Whole electrons as constraints: CH₃SH⁺ as the C–S bond stretches, (5e, 5o)

The model geometry is Cs, with these bond lengths in Å: C–S 1.78; C–H1 1.09; C–H2, C–H3 1.10; S–H4 1.36. Angles: H1–C–S 108°, H2–C–S 109°, H4–S–C 99°. Dihedrals: H2–C–S–H4 59°, H1–C–S–H4 180°. From there C–S is set to r = 1.78, 3.6, 4.5 and 5.7 Å, the pieces moving rigidly. At each point H is the Coulomb Hamiltonian of 5 electrons in the 5 active orbitals of a ²A″ CASSCF/cc-pVDZ solution, with 10 inner orbitals (8 a′, 2 a″) kept full. This finite model is defined by its integrals in double precision, and its lower bounds say nothing about the continuum.

The active orbitals are rotated to diagonalize their Löwdin population on one side of the bond, A (C, H1, H2 and H3), assigned to A if that exceeds ½, and made natural within each side. At 5.7 Å, A has orbitals 1, 2 and 3 of these (Cs labels):
1 (a′): σ(C–H1); H1 1s 43%, C 2p 43%
2 (a′): C 2p
3 (a′): σ*(C–H1); H1 1s 54%, C 2p 30%
4 (a′): S 3p
5 (a″): S 3p

E(r) is H's lowest doublet eigenvalue, in millihartree (mEh) from −437.448 hartree, and the stretching energy is E(5.7 Å) − E(1.78 Å). Do the density-matrix lower bounds share out fractions of an electron, and what does it buy to forbid that?

Energy bounds are rounded outwards (lower ones down, upper ones up). The gaps and percentages that follow come from the printed numbers, and are rounded up where marked ≤.

⟨H⟩ is linear in the one- and two-electron density matrices (the moments), so its minimum under conditions that every state obeys is a lower bound, here certified in interval arithmetic. The minimizing moments are called the optimum. With annihilators a, occupations n = a†a and their total N, ⟨B†B⟩ ≥ 0 for any linear combination B of monomials aa (D), a†a† (Q) or a†a (G). For aaa (T1) or a†aa (T2), the three-electron terms cancel in ⟨B†B + BB†⟩ ≥ 0. With S_z = S = 1/2, the sum rules are ⟨X(N↑ − 3)⟩ = ⟨X(N↓ − 2)⟩ = ⟨XS₊⟩ = 0 for X = 1 or a†a.

A count K, meaning a sum of occupations with integer coefficients, has integer eigenvalues, so ⟨(K − j)(K − j − 1)⟩ ≥ 0 for every whole j. This cut is linear in the moments. It says that if ⟨K⟩ has the fractional part f, then K's variance is at least f(1 − f), where G only asks for 0.

Full CI gives a numerically exact trial state Ψ, and a stretching energy of 131.893 mEh. Each lower bound below is followed by its gap to the trial energy, as a share of that. N_A counts the active electrons on A, and is listed by its mean and variance (rounded and uncertified). A ! marks a variance that no state could have.
r | E ≤ | N_A in Ψ | E ≥ by DQG | its N_A | E ≥ by DQG+T1+T2 | its N_A
1.78 Å | −0.327 | 2.828, 0.392 | −1.250 (0.70%) | 2.828, 0.390 | −0.338 (0.0083%) | 2.828, 0.392
3.6 Å | 116.316 | 2.812, 0.155 | 110.82 (4.2%) | 2.740, 0.120 ! | 116.311 (0.0038%) | 2.812, 0.155
4.5 Å | 129.049 | 2.990, 0.010 | 120.17 (6.7%) | 2.822, 0.016 ! | 129.048 (≤ 0.00076%) | 2.990, 0.010
5.7 Å | 131.566 | 3.000, 0.000 | 119.34 (9.3%) | 2.799, 0.011 ! | 131.565 (≤ 0.00076%) | 3.000, 0.000
So at 5.7 Å, DQG shares the charge between the sides as no state or mixture of states could.

At 5.7 Å, Ψ has the leading weights |21011⟩ 0.990, |01211⟩ 0.0083, |11111⟩ 0.0010, |02111⟩ 0.00031 (digits are occupations), and the mean occupations 1.98, 1.00, 0.02, 1.00, 1.00. The DQG optimum has 1.91, 0.87, 0.02, 1.12, 1.08. A search over coefficients 0 and ±1 now adds, at first one at a time, cuts that are violated by over 0.001 (n with no arrow counts both spins). Each line describes the optimum under the cuts above it, only the first few are shown, and a sum marked ≈ was taken before rounding. From DQG, each line's cut is the best of up to six tried, except an opening one for N_A.

From DQG, where E ≥ 119.34:
K = N_A = n₁ + n₂ + n₃ has the mean 1.910 + 0.868 + 0.021 ≈ 2.799 and, from its terms' variances and covariances, the variance 0.104 + 0.115 + 0.039 + 2(−0.083 − 0.039 − 0.001) ≈ 0.011, below 0.799×0.201 = 0.161 (in Ψ, 3.000 and 0.000). Imposing ⟨(K − 2)(K − 3)⟩ ≥ 0 gives E ≥ 130.978, with 95% of the gap closed.
K = n₁↓ + n₂↑ + n₃↑ − n₁↑ − n₃↓ has the mean 0.3365 and the variance 0.2215, below 0.3365×0.6635 = 0.2233 (in Ψ, 0.3336 and 0.2240). Imposing ⟨K(K − 1)⟩ ≥ 0 gains next to nothing.

At 3.6 Å, the orbitals are 1 [σ(C–H1), a′], 2 [C 2p, a′], 3 [σ*(C–H1), a′], 4 [S 3p, a′] and 5 [S 3p, a″], with the first 3 on A. Ψ has the leading weights |21011⟩ 0.802, |20021⟩ 0.186, |01211⟩ 0.0067, |00221⟩ 0.0014, and the mean occupations 1.98, 0.81, 0.02, 1.19, 1.00. The DQG optimum has 1.94, 0.77, 0.02, 1.23, 1.03.

From DQG, where E ≥ 110.82:
K = N_A = n₁ + n₂ + n₃ has the mean 1.945 + 0.772 + 0.023 ≈ 2.740 and, from its terms' variances and covariances, the variance 0.077 + 0.179 + 0.043 + 2(−0.046 − 0.045 + 0.001) ≈ 0.120, below 0.740×0.260 = 0.192 (in Ψ, 2.812 and 0.155). Imposing ⟨(K − 2)(K − 3)⟩ ≥ 0 gives E ≥ 114.14, with 60% of the gap closed.
K = n₁ + n₂↑ + n₃ has the mean 2.2811 and the variance 0.1980, below 0.2811×0.7189 = 0.2021 (in Ψ, 2.2814 and 0.2029). Imposing ⟨(K − 2)(K − 3)⟩ ≥ 0 gives E ≥ 114.338, with 64% of the gap closed so far.

The lower bounds after up to 13 such cuts each (at most 12 a round), with the share of each gap that the cut for N_A alone closes, and that all of them close (– if the search found none violated by over 0.001 at the start, or there was no gap):
r | DQG and cuts | N_A alone | all cuts | DQG+T1+T2 and cuts | N_A alone | all cuts
1.78 Å | −1.247 (0.70%) | – | 0.3% | −0.338 (0.0083%) | – | –
3.6 Å | 114.342 (1.5%) | 60% (E ≥ 114.14) | 64% | 116.311 (0.0038%) | – | –
4.5 Å | 127.954 (0.83%) | 88% (E ≥ 127.949) | 88% | 129.048 (≤ 0.00076%) | – | –
5.7 Å | 130.978 (0.45%) | 95% (E ≥ 130.978) | 95% | 131.565 (≤ 0.00076%) | – | –

At 5.7 Å, DQG with cuts (1.7 s, the whole search included) is still looser than DQG+T1+T2 without (1.7 s). In this orbital space the stretching energy is at least 119.34 − (−0.327) = 119.667 mEh by DQG, and at least 131.565 − (−0.327) = 131.892 by DQG+T1+T2.